Proving the ground-state spin of a ligand-bridged pair of ions of spin 1 and 3/2, with an extra electron as the crystal field varies

The cluster has six orbitals and eight electrons, with model parameters in eV:
- ion A: orbitals d₁ and d₂ at ε = −4.4; U = 4, J = 0.8
- ligand L: orbital p at ε = 0; no interaction
- ion B: orbitals d₁, d₂ and d₃ at ε = −6.8; U = 4, J = 0.8
Each atom has Σ εᵢnᵢ + U Σ nᵢ↑nᵢ↓, plus Kanamori's (U − 5J/2)nᵢnⱼ − 2J Sᵢ·Sⱼ + J(c†ᵢ↑c†ᵢ↓cⱼ↓cⱼ↑ + h.c.) for each pair of its orbitals. The hopping −t Σσ (c†ᵢσ cⱼσ + h.c.) has t = 1.2 for A(d₁)–L(p) and B(d₁)–L(p).

Let H(λ) be this Hamiltonian with λ eV added to the levels of A(d₁) and B(d₁). E(S) is the finite model's lowest energy with eight electrons and total spin S. Which spin is lowest at each point of 0.5 ≤ λ ≤ 4?

Lower bounds are rounded down, intervals where the spin is proved are rounded inwards, and those that contain a crossing outwards. Percentages come from the printed intervals.

Values on a grid prove nothing in between, but each E is a minimum of functions linear in λ, and so is concave. It therefore lies above the chord through any two lower bounds, between their points, and below the straight line ⟨H(λ)⟩ of any one trial state, whose slope is that state's occupation of the raised orbitals. The lower bounds below come from verified Cholesky factorizations (the numbers of multiplets are 105 for S = 0 and 105 for S = 1; 0.1 s in all), and the lines from the lowest state at each point, rounded upwards.

λ | E(0) ≥ | line above E(0) | E(1) ≥ | line above E(1) | other spins ≥
0.5 | −20.7661 | −21.9093 + 2.2866λ | −20.7825 | −21.9323 + 2.2999λ | −20.5417
1 | −19.6390 | −21.8638 + 2.2249λ | −19.6500 | −21.8833 + 2.2334λ | −19.4663
1.5 | −18.5386 | −21.8068 + 2.1789λ | −18.7833 | −21.0312 + 1.4987λ | −18.4035
1.99 | −18.0654 | −19.0606 + 0.5002λ | −18.0677 | −20.9009 + 1.4238λ | −17.3716
2 | −18.0604 | −19.0566 + 0.4982λ | −18.0534 | −20.898 + 1.4224λ | −17.3506
4 | −17.3565 | −18.3332 + 0.2442λ | −15.4455 | −20.2861 + 1.2102λ | −13.2048

The lines above E(0) from λ = 2 and 4 meet at λ ≈ 2.84803, at a height of −17.6377. The nearest rival chord, under E(1), is at −16.9476 there and clears both ends too, so S = 0 on that whole interval. Between λ = 1.5 and 1.99, the chord under E(0) minus the line −21.0312 + 1.4987λ above E(1) goes from 0.24455 to −0.016613, which gives S = 1 from 1.5 up to 1.958. Between λ = 2 and 1.99, the chord under E(1) minus the line −19.0566 + 0.4982λ above E(0) goes from 0.0068 to −0.002518, which gives S = 0 from 2 down to 1.993. The points were chosen one at a time, each near the middle of a long stretch that was still open. Using every interval's chords and the lines from its two ends, they decide this much:

point added | proved | share of the range left open
0.5 and 4 | S = 1 on (0.5, 0.51); S = 0 on (2.51, 4) | 57%
2 | S = 1 on (0.5, 0.53); S = 0 on (2, 4) | 42%
1 | S = 1 on (0.5, 1.01); S = 0 on (2, 4) | 28%
1.5 | S = 1 on (0.5, 1.984); S = 0 on (1.993, 4) | 0.26%
1.99 | S = 1 on (0.5, 1.9923); S = 0 on (1.9927, 4) | 0.011%

The triplet and the singlet cross somewhere in 1.9923 ≤ λ ≤ 1.9927. At λ = 1.99 their lines' slopes are 1.4238 and 0.5002, so raising λ favours the singlet.